Seven quantum particles joined as a network of 14 bonds: bounds from springs

Seven distinguishable particles of mass 1 move in the two-dimensional continuum at zero total momentum. They are bonded along 14, 15, 16, 17, 24, 25, 27, 35, 36, 37, 46, 47, 57, 67, and H = Σpᵢ²/2mᵢ + Σ_bonds v(r), with ħ = 1. Bound the ground-state energy E for v = −1/r and v = r⁴.

Bounds are rounded outwards (lower ones down, upper ones up), and the constants in their formulas in the safe direction. Percentages come from the printed numbers.

If the kinetic energy is at least Σap², with each p conjugate to its bond, then E is at least the sum of the lowest levels e(a) of ap² + v. The naive split divides each particle's 1/2m equally among its bonds. Any springs kr²/2 on the bonds give a split that wastes nothing: if their ground state has ⟨r²⟩ = D on a bond, then a = kD²/2 and p = Σₗ⟨rₗ·r⟩pₗ/⟨r²⟩ (optimized Hall–Post). In the tables D, a and e are rounded down in turn, and sums count each bond of a row. For k = 1 the normal modes' z = ω² solve (z − 3)(z − 4)(z − 6)(z − 7)(z² − 8z + 14) = 0, and are 2.59, 3, 4, 5.41, 6, 7, so Σω = ΣD ≈ 12.76.
bonds | naive a | D | a
14, 16 | 1/8 + 1/8 = 1/4 | 0.91013 | 0.41416
15 | 1/8 + 1/8 = 1/4 | 0.92923 | 0.43173
17 | 1/8 + 1/12 = 5/24 | 0.83993 | 0.35274
24, 36 | 1/6 + 1/8 = 7/24 | 0.97888 | 0.47910
25, 35 | 1/6 + 1/8 = 7/24 | 0.97805 | 0.47829
27, 37 | 1/6 + 1/12 = 1/4 | 0.90974 | 0.41381
46 | 1/8 + 1/8 = 1/4 | 0.91580 | 0.41934
47, 67 | 1/8 + 1/12 = 5/24 | 0.84182 | 0.35433
57 | 1/8 + 1/12 = 5/24 | 0.83993 | 0.35274

For v = −1/r, scaling gives e(a) = −1/a. The best springs obey k ∝ 1/D^(3/2), solved by iteration (0.06 s) and rounded.
bond | naive e | e at k = 1 | tuned k | D | a | e
14 (×2) | −4.000 | −2.415 | 0.85 | 0.9822 | 0.4100 | −2.440
15 | −4.000 | −2.317 | 0.79 | 1.0270 | 0.4166 | −2.401
17 | −4.800 | −2.835 | 1 | 0.8797 | 0.3869 | −2.585
24 (×2) | −3.429 | −2.088 | 0.69 | 1.1280 | 0.4389 | −2.279
25 (×2) | −3.429 | −2.091 | 0.68 | 1.1409 | 0.4425 | −2.260
27 (×2) | −4.000 | −2.417 | 0.79 | 1.0272 | 0.4167 | −2.400
46 | −4.000 | −2.385 | 0.83 | 0.9959 | 0.4116 | −2.430
47 (×2) | −4.800 | −2.823 | 0.98 | 0.8928 | 0.3905 | −2.561
57 | −4.800 | −2.835 | 0.94 | 0.9149 | 0.3934 | −2.542
Summing over bonds gives E ≥ −56.916 (naive), −34.040 (k = 1) and −33.838 (tuned k). Parabolas α + 2.15 kr²/2 that touch v lie above it, so envelope theory gives Σα + Σω ≤ −25.361 + 11.530 × √2.15, and E ≤ −8.454. A Gaussian with variances sD has ⟨H⟩ ≤ 2.8823/s − 17.500/√s, so E ≤ −26.562 at s = 0.108. Write it as exp(−ρ²/4s). Any function of this hyperradius ρ sees at most −0.96077∇² − 56.738/ρ in 12 dimensions, the operator that reproduces those terms, so E ≤ −27.691.
Thus −33.838 ≤ E ≤ −27.691. Relative to the best upper bound, the three splits fall short by 106%, 23% and 22%, and the envelope misses by 69%. Tuning the springs closes 3% of the gap left at k = 1.

For v = r⁴, scaling gives e(a) ≥ 2.34482 a^(2/3). The best springs obey k ∝ D, solved by iteration (0.06 s) and rounded.
bond | naive e | e at k = 1 | tuned k | D | a | e
14 (×2) | 0.930 | 1.30283 | 0.95 | 0.93867 | 0.41852 | 1.31195
15 | 0.930 | 1.33942 | 0.96 | 0.95473 | 0.43752 | 1.35137
17 | 0.824 | 1.17061 | 0.88 | 0.87963 | 0.34044 | 1.14323
24 (×2) | 1.031 | 1.43568 | 1 | 0.99353 | 0.49355 | 1.46441
25 (×2) | 1.031 | 1.43407 | 1 | 0.99086 | 0.49090 | 1.45916
27 (×2) | 0.930 | 1.30209 | 0.94 | 0.93502 | 0.41090 | 1.29598
46 | 0.930 | 1.31367 | 0.95 | 0.94357 | 0.42290 | 1.32109
47 (×2) | 0.824 | 1.17412 | 0.88 | 0.87900 | 0.33996 | 1.14216
57 | 0.824 | 1.17061 | 0.88 | 0.87300 | 0.33533 | 1.13176
Summing over bonds gives E ≥ 13.000 (naive), 18.29189 (k = 1) and 18.29477 (tuned k). Parabolas α + 2.51 kr²/2 that touch v lie below it, so envelope theory gives Σα + Σω ≥ −4.920 + 12.412 × √2.51, and E ≥ 14.744. A Gaussian with variances sD has ⟨H⟩ ≤ 3.1032/s + 98.654 s², so E ≤ 18.579 at s = 0.251. Functions of its hyperradius see at most −1.0344∇² + 0.58723 ρ⁴ in 12 dimensions, so E ≤ 18.492.
Thus 18.29477 ≤ E ≤ 18.492. Relative to the best upper bound, the three splits fall short by 30%, 1.1% and 1.1%, and the envelope misses by 20%. Tuning the springs closes 1% of the gap left at k = 1.